The order of the levels of a model metal cluster of 92 electrons with a raised centre

In the continuum in three dimensions, H = −½∇² + V(r) in atomic units, with V(r) = −0.22/(1 + e^((r − 18)/1.6)) + 0.05e^(−0.02r²). The parameters are round model values. A level's label starts with its number of radial nodes plus one. In what order do the bound levels come, as 92 spin-½ particles fill them, and how short a proof does each step have?

Bounds are rounded outwards (lower ones down, upper ones up), and each staircase's heights away from the curve that it bounds, sometimes with an extra margin. Gaps between levels come from the printed numbers.

At a fixed energy ε, the reduced radial function obeys w″ = Qw, with Q = ℓ(ℓ + 1)/r² + 2(V − ε). By Sturm's theorem its zeros count the sector's levels below ε, and raising Q can only remove zeros. So a staircase above Q can prove that one level is below ε, and a staircase below Q that the next is above. The table lists consecutive levels from a validated integration, leaving out the deepest, with the running number of states. It then gives the gap to the next level, between the middles of their intervals and relative to the lower one's binding energy, a separating ε, and the fewest steps found for the two staircases, with at most 60 each and round radii.

level | E between | states | gap | ε | steps
2s | −0.14028 and −0.14027 | 20 | 2.7% | – | none found
1f | −0.13650 and −0.13649 | 34 | 14% | −0.127 | 12 + 14
2p | −0.11673 and −0.11672 | 40 | 5.2% | – | none found
1g | −0.11063 and −0.11062 | 58 | 19% | −0.1 | 12 + 17
2d | −0.08991 and −0.08990 | 68 | 8.9% | – | none found
1h | −0.08194 and −0.08193 | 90 | 4.1% | – | none found
3s | −0.07856 and −0.07855 | 92 | 23% | −0.07 | 12 + 20
2f | −0.06077 and −0.06076 | 106 | 16% | −0.056 | 56 + 19
1i | −0.05087 and −0.05086 | 132 | 5.2% | – | none found
3p | −0.04821 and −0.04820 | 138 | – | – | –
In this model the 92 particles close the 3s shell, at least 0.0177 below 2f.

Two of these pairs of staircases are written out below. On a step of height ±k², let a be k times its length. Then y = w′/w becomes k(y + k tanh a)/(k + y tanh a) for +k², and k(y − k tan a)/(k + y tan a) for −k². w starts at zero, and the last step adds a zero if it's entered with y < −k. A wall is an infinitely high step, which starts w at zero or ends the count. Each row gives the radius where a step ends, its height (proved in interval arithmetic), a, the new y and the zeros so far. The proof itself uses unrounded a and y.

For 1f < −0.127, Q = 12/r² + 0.254 − 0.44/(1 + e^(0.625(r − 18))) + 0.1e^(−0.02r²), and a staircase above Q must give at least one zero:
r | height | a | y | zeros
4.9 | wall | – | ∞ | 0
7 | 0.3758 | 1.287 | 0.7141 | 0
8.4 | 0.0969 | 0.4358 | 0.4337 | 0
9.5 | 0.0096 | 0.1078 | 0.3011 | 0
10.5 | −0.0344 | 0.1855 | 0.2041 | 0
11.5 | −0.0621 | 0.2492 | 0.1164 | 0
14.5 | −0.0807 | 0.8522 | −0.1419 | 0
15.5 | −0.0589 | 0.2427 | −0.2362 | 0
16.5 | −0.0176 | 0.1327 | −0.3329 | 0
17.5 | 0.0394 | 0.1985 | −0.4380 | 0
19 | 0.134 | 0.5491 | −0.6345 | 0
∞ | 0.269 | – | k ≈ 0.5187 | 1

For 2p > −0.127, Q = 2/r² + 0.254 − 0.44/(1 + e^(0.625(r − 18))) + 0.1e^(−0.02r²), and a staircase below Q must give at most one zero:
r | height | a | y | zeros
2.6 | 0.197 | 1.154 | 0.5419 | 0
3.8 | 0.027 | 0.1972 | 0.3495 | 0
4.9 | −0.041 | 0.2227 | 0.2183 | 0
5.9 | −0.079 | 0.2811 | 0.1120 | 0
6.9 | −0.105 | 0.3240 | 0.002862 | 0
8.3 | −0.131 | 0.5067 | −0.1972 | 0
14 | −0.157 | 2.259 | 0.1776 | 1
15 | −0.141 | 0.3755 | 0.02491 | 1
16 | −0.118 | 0.3435 | −0.09548 | 1
17 | −0.08 | 0.2828 | −0.1970 | 1
18 | −0.026 | 0.1612 | −0.2786 | 1
19 | 0.04 | 0.2000 | −0.3298 | 1
22 | 0.106 | 0.9767 | −0.3568 | 1
∞ | 0.224 | – | k ≈ 0.4733 | 1

For 3s < −0.07, Q = 0.02(7 − 22/(1 + e^(0.625(r − 18))) + 5e^(−0.02r²)), and a staircase above Q must give at least three zeros:
r | height | a | y | zeros
3.3 | −0.199 | 1.472 | 0.04417 | 0
7.8 | −0.219 | 2.106 | 0.9915 | 1
9.5 | −0.269 | 0.8817 | 0.1090 | 1
12.5 | −0.281 | 1.590 | −2.860 | 1
15 | −0.24 | 1.225 | 0.2777 | 2
16 | −0.201 | 0.4483 | 0.04783 | 2
17 | −0.146 | 0.3821 | −0.1007 | 2
17.5 | −0.113 | 0.1681 | −0.1661 | 2
18 | −0.079 | 0.1405 | −0.2247 | 2
19 | −0.013 | 0.1140 | −0.3070 | 2
20 | 0.043 | 0.2074 | −0.3795 | 2
∞ | 0.141 | – | k ≈ 0.3755 | 3

For 2f > −0.07, Q = 12/r² + 0.14 − 0.44/(1 + e^(0.625(r − 18))) + 0.1e^(−0.02r²), and a staircase below Q must give at most one zero:
r | height | a | y | zeros
4.5 | 0.359 | 2.696 | 0.6046 | 0
5.6 | 0.136 | 0.4057 | 0.4578 | 0
6.5 | 0.027 | 0.1479 | 0.3420 | 0
7.3 | −0.04 | 0.1600 | 0.2427 | 0
8 | −0.084 | 0.2029 | 0.1562 | 0
8.6 | −0.114 | 0.2026 | 0.07932 | 0
9.3 | −0.142 | 0.2638 | −0.02125 | 0
10 | −0.164 | 0.2835 | −0.1414 | 0
11 | −0.187 | 0.4324 | −0.4016 | 0
15 | −0.208 | 1.824 | 0.3089 | 1
16 | −0.188 | 0.4336 | 0.08134 | 1
16.5 | −0.155 | 0.1969 | 0.002714 | 1
17 | −0.132 | 0.1817 | −0.06393 | 1
17.5 | −0.105 | 0.1620 | −0.1208 | 1
18 | −0.075 | 0.1369 | −0.1688 | 1
18.5 | −0.043 | 0.1037 | −0.2080 | 1
19 | −0.011 | 0.05244 | −0.2383 | 1
20 | 0.019 | 0.1378 | −0.2875 | 1
21.5 | 0.072 | 0.4025 | −0.3131 | 1
∞ | 0.121 | – | k ≈ 0.3479 | 1